Counting the bound states of the well e^(−r) + 2e^(−2r)

In the continuum in three dimensions, H = −∇² + V(r) (ħ = 1, mass ½), with V(r) = −120(e^(−r) + 2e^(−2r)). For E = 0, −30 and −80, limit the number N(ℓ) of levels below E with angular momentum ℓ, and the total Σ(2ℓ + 1)N(ℓ).

Limits and their constants are rounded outwards to the digits shown (lower ones down, upper ones up), before being turned into whole counts. The tables' limits and the percentages come from the printed numbers.

In t = ln r, N(ℓ) counts the levels of −d²/dt² − q below −λ², where λ = ℓ + ½ and q = r²(E − V). At E = 0, q = 120r²(1 + 2e^(−r))e^(−r), which peaks at r ≈ 1.5. As q ≤ 87.18 ≤ 9.5², only ℓ ≤ 8 can count (Hardy). Each nodal interval needs its own share of ∫q₊^p dt, where q₊ = max(q, 0) (Bargmann for p = 1, otherwise Glaser–Martin–Grosse–Thirring):
∫q₊ dt = 180, times 1/2, gives N ≤ 90.00/λ
∫q₊² dt = 33050/3 ≈ 11017, times 3/16, gives N ≤ 2066/λ³
∫q₊⁴ dt ≈ 5.9082×10⁷, times 945/8192, gives N ≤ 6816000/λ⁷
∫√q₊ dt ≈ 27.852, times 2/π, gives N ≤ 17.74, as V is monotonic (Calogero–Cohn)
Solvable wells in t, with y ∝ r^b, give both limits. Pöschl and Teller's c + Ay/(1 + y)² has ⌈(√(A + b²/4) − 2√(λ² − c))/b − ½⌉ levels. A negative count means none. Interval arithmetic proves:
(a) Aimed at ℓ = 6, y = (r/1.5)^(5/4) allows q ≥ −83.34 + 680y/(1 + y)², so N ≥ ⌈20.367 − 8√(λ² + 83.34)/5⌉.
(b) Aimed at ℓ = 0, y = (r/1.3)^(3/2) allows q ≥ −21.94 + 392y/(1 + y)², so N ≥ ⌈12.708 − 4√(λ² + 21.94)/3⌉.
(c) Aimed at ℓ = 6, y = (r/1.5)² allows q ≤ 15.37 + 292y/(1 + y)², so N ≤ ⌈8.059 − √(λ² − 15.37)⌉ for λ² > 15.37.
(d) Aimed at ℓ = 0, y = (r/1.2)² allows q ≤ 520y/(1 + y)², so N ≤ ⌈10.913 − λ⌉.
The table has the three integral limits that depend on λ, which are to be rounded down, and the lettered ones, which are to be rounded up. Then come the range that all the limits prove, Calogero and Cohn's included, and the true N from a validated node count.
ℓ | p=1 | p=2 | p=4 | (a) | (b) | (c) | (d) | proved | N
0 | 180 | 16600 | 873000000 | 5.73 | 6.42 | none | 10.42 | 7–11 | 9
1 | 60.0 | 613 | 399000 | 5.56 | 6.15 | none | 9.42 | 7–10 | 8
2 | 36.0 | 133 | 11200 | 5.22 | 5.62 | none | 8.42 | 6–9 | 7
3 | 25.8 | 48.2 | 1060 | 4.72 | 4.91 | none | 7.42 | 5–8 | 6
4 | 20.0 | 22.7 | 183 | 4.08 | 4.04 | 5.85 | 6.42 | 5–6 | 5
5 | 16.4 | 12.5 | 44.8 | 3.31 | 3.07 | 4.21 | 5.42 | 4–5 | 4
6 | 13.9 | 7.53 | 13.91 | 2.43 | 2.02 | 2.88 | 4.42 | 3 | 3
7 | 12.0 | 4.90 | 5.11 | 1.46 | 0.91 | 1.67 | 3.42 | 2 | 2
8 | 10.6 | 3.37 | 2.13 | 0.40 | −0.24 | 0.52 | 2.42 | 1 | 1
The total, 285, is bracketed by 7 + 21 + 30 + 35 + 45 + 44 + 39 + 30 + 17 = 268 and 11 + 30 + 45 + 56 + 54 + 55 + 39 + 30 + 17 = 337. For ℓ ≤ 8, Bargmann alone allows 1590, and all the integrals 742. Numerically, as λ rises from ½, N drops at λ ≈ 0.653, 1.933, 3.090, 4.167, 5.189, 6.166, 7.108, 8.020 and 8.908. These have Σλ ≈ 45.234 and Σλ³ ≈ 2065.3, which are 50% and 99.97% of their Lieb–Thirring limits, 90.00 and 2066.

At E = −30, q = 30r²(−1 + 4e^(−r) + 8e^(−2r)), which peaks at r ≈ 0.91 and vanishes at 1.70. As q ≤ 47.36 ≤ 7.5², only ℓ ≤ 6 can count. The integrals are about 68.650, 2272.7, 3596500 and 14.627, so N ≤ 34.33/λ, 426.2/λ³, 414900/λ⁷ and 9.32.
Morse's c + A(2y − y²) has ⌈(√A − √(λ² − c))/|b| − ½⌉ levels.
(a) Aimed at ℓ = 4, y = r/0.91 allows q ≥ −21.46 + 68(2y − y²), so N ≥ ⌈7.746 − √(λ² + 21.46)⌉.
(b) Aimed at ℓ = 0, y = (r/0.96)^(3/2) allows q ≥ −0.43 + 47(2y − y²), so N ≥ ⌈4.070 − 2√(λ² + 0.43)/3⌉.
(c) Aimed at ℓ = 4, y = (r/0.82)³ allows q ≤ 10.38 + 164y/(1 + y)², so N ≤ ⌈3.798 − 2√(λ² − 10.38)/3⌉ for λ² > 10.38.
(d) Aimed at ℓ = 0, y = (r/0.81)² allows q ≤ 0.02 + 196y/(1 + y)², so N ≤ ⌈6.518 − √(λ² − 0.02)⌉.
ℓ | p=1 | p=2 | p=4 | (a) | (b) | (c) | (d) | proved | N
0 | 68.7 | 3410 | 53200000 | 3.08 | 3.52 | none | 6.04 | 4–7 | 4
1 | 22.9 | 127 | 24300 | 2.87 | 2.97 | none | 5.03 | 3–6 | 4
2 | 13.8 | 27.3 | 680 | 2.48 | 2.34 | none | 4.03 | 3–5 | 3
3 | 9.81 | 9.95 | 64.5 | 1.93 | 1.69 | 2.89 | 3.03 | 2–3 | 3
4 | 7.63 | 4.68 | 11.2 | 1.28 | 1.03 | 1.71 | 2.03 | 2 | 2
5 | 6.25 | 2.57 | 2.73 | 0.55 | 0.37 | 0.83 | 1.02 | 1 | 1
6 | 5.29 | 1.56 | 0.85 | −0.24 | −0.29 | 0.04 | 0.02 | 0 | 0
The total, 81, is bracketed by 4 + 9 + 15 + 14 + 18 + 11 = 71 and 7 + 18 + 25 + 21 + 18 + 11 = 100.

At E = −80, q = 40r²(−2 + 3e^(−r) + 6e^(−2r)), which peaks at r ≈ 0.58 and vanishes at 0.970. As q ≤ 21.01 ≤ 5.5², only ℓ ≤ 4 can count. The integrals are about 27.399, 396.52, 122280 and 8.9427, so N ≤ 13.70/λ, 74.35/λ³, 14110/λ⁷ and 5.70.
(a) Aimed at ℓ = 3, y = (r/0.58)^(5/4) allows q ≥ −6.12 + 27(2y − y²), so N ≥ ⌈3.656 − 4√(λ² + 6.12)/5⌉.
(b) Aimed at ℓ = 0, y = (r/0.61)^(3/2) allows q ≥ −0.28 + 19(2y − y²), so N ≥ ⌈2.405 − 2√(λ² + 0.28)/3⌉.
(c) Aimed at ℓ = 3, y = (r/0.54)⁴ allows q ≤ 8.23 + 56y/(1 + y)², so N ≤ ⌈1.437 − √(λ² − 8.23)/2⌉ for λ² > 8.23.
(d) Aimed at ℓ = 0, y = (r/0.43)^(5/2) allows q ≤ 0.14 + 108y/(1 + y)², so N ≤ ⌈3.687 − 4√(λ² − 0.14)/5⌉.
ℓ | p=1 | p=2 | p=4 | (a) | (b) | (c) | (d) | proved | N
0 | 27.4 | 595 | 1810000 | 1.63 | 1.91 | none | 3.43 | 2–4 | 3
1 | 9.14 | 22.1 | 826 | 1.34 | 1.34 | none | 2.53 | 2–3 | 2
2 | 5.48 | 4.76 | 23.2 | 0.84 | 0.70 | none | 1.71 | 1–2 | 1
3 | 3.92 | 1.74 | 2.20 | 0.22 | 0.04 | 0.44 | 0.91 | 1 | 1
4 | 3.05 | 0.82 | 0.38 | −0.46 | −0.62 | −0.29 | 0.10 | 0 | 0
The total, 21, is bracketed by 2 + 6 + 5 + 7 = 20 and 4 + 9 + 10 + 7 = 30.